Making a bootstrap see the offset charge of a loop of three Josephson junctions

Superconducting islands 1 and 2 and the ground, 0, are joined by the junctions 1–0 (area 2), 1–2 (area 2) and 2–0. A junction of the default area, 1, has capacitance C and Josephson energy 0.5, in units of e²/2C. H = 4(n − g)ᵀc⁻¹(n − g) + V, where c is the capacitance matrix in units of C, nⱼ = −i ∂/∂φⱼ counts Cooper pairs, with no cut-off, the offset charges are g = (0.5, 0.5), and
  V = −cos φ₁ − 0.5 cos φ₂ − cos(φ₁ − φ₂).
Bound the ground energy E₀.

Bounds, including those on the charging energy, ε and the shift, are rounded outwards (lower ones down, upper ones up). Gaps and percentages come from the printed numbers.

Here c = [4, −2; −2, 3], so the charging energy at g = 0 is 1.5n₁² + 2n₁n₂ + 2n₂². With the offsets it is 1.5n₁² + 2n₁n₂ + 2n₂² − 2.5n₁ − 3n₂ + 1.375. With uⱼ = exp(iφⱼ), n − g has the same commutators as n, so squares alone can't prove more than the ground energy at g = 0. But charges are integers, which makes each of these products P nonnegative:
  n₁(n₁ − 1), n₂(n₂ − 1), (n₁ + n₂ − 1)(n₁ + n₂ − 2), (n₁ − n₂)(n₁ − n₂ − 1)

Subtracting
  0.4n₂(n₂ − 1)
leaves the charging energy 1.5n₁² + 2n₁n₂ + 1.6n₂² − 2.5n₁ − 2.6n₂ + 1.375, which is at least 0.1 for all real n. Its offset can only raise the energy, so E₀ ≥ 0.1 + min ε, where ε is the local energy of any exp F under 1.5n₁² + 2n₁n₂ + 1.6n₂² + V. Take
  F = 0.4 cos φ₁ + 0.24 cos φ₂ + 0.53 cos(φ₁ − φ₂)
  ∂₁F = −0.4 sin φ₁ − 0.53 sin(φ₁ − φ₂)
  ∂₂F = −0.24 sin φ₂ + 0.53 sin(φ₁ − φ₂)
  ε = −0.320575 − 0.47632 cos φ₁ − 0.222 cos φ₂ + 0.12 cos 2φ₁ + 0.096 cos(φ₁ + φ₂) − 0.513 cos(φ₁ − φ₂) + 0.04608 cos 2φ₂ + 0.106 cos(2φ₁ − φ₂) + 0.07632 cos(φ₁ − 2φ₂) + 0.154495 cos(2φ₁ − 2φ₂)
A sum of squares proves ε ≥ −1.1, so E₀ ≥ −1. On the charge states (−1, 1), (0, 0), (0, 1), (1, 0), (1, 1),
  H = [2.375, −0.5, −0.5, 0, 0; −0.5, 1.375, −0.25, −0.5, 0; −0.5, −0.25, 0.375, −0.5, −0.5; 0, −0.5, −0.5, 0.375, −0.25; 0, 0, −0.5, −0.25, 1.375],
and the vector (0.25, 0.44, 1, 0.92, 0.39) gives E₀ ≤ −0.51.

Level L imposes ⟨O†O⟩ ≥ 0 on products of up to L of V's exponentials, or up to L − 1 and one charge, and ⟨O†PO⟩ ≥ 0 on products of up to L − 1. The duals are checked exactly. The gap is the distance to the best upper bound, relative to the shift E₀(g) − E₀(0) ≈ 0.0496.

L | free moments | lower bound without P | with P | gap | seconds
1 | 20 | −1.019 | −1.004 | 5.6 | 0.02
2 | 98 | −0.80262 | −0.74741 | 0.44 | 0.3
3 | 248 | −0.7779 | −0.7281 | 0.050 | 7

A trial state with all |nⱼ| ≤ 15 gives E₀ ≤ −0.7256. At g = 0, the last bound without P and a similar trial state put E₀(0) in [−0.7779, −0.7752], so the shift lies in [0.0471, 0.0523]. At level 2 the heaviest term with P is about 0.68 O†PO, with P = n₂(n₂ − 1) and O ≈ 1 − 0.1u₂ − 0.1u₂⁻¹ − 0.1u₁u₂⁻¹ − 0.1u₁⁻¹u₂, rounded to tenths and without any smaller terms.

kept at level 2 (selected cases) | lower bound | part of the full gain
no P | −0.80262 | 0%
only ⟨P⟩ ≥ 0 | −0.80071 | 3.5%
only single islands' P | −0.74741 | 100%
only P = n₁(n₁ − 1) | −0.78038 | 40.3%
only P = n₂(n₂ − 1) | −0.74979 | 95.7%
only P = (n₁ + n₂ − 1)(n₁ + n₂ − 2) | −0.80262 | 0%
everything | −0.74741 | 100%

The last optimum without P has ⟨n⟩ = g, and its least ⟨P⟩ is ⟨n₂(n₂ − 1)⟩ = −0.023, which no integer charge allows.

As the first offset varies, with the products P shifted to follow it:

g₁ | E₀, from level 2 and a trial state
0 | [−0.712, −0.693]
0.1 | [−0.717, −0.696]
0.2 | [−0.730, −0.705]
0.3 | [−0.743, −0.715]
0.4 | [−0.748, −0.722]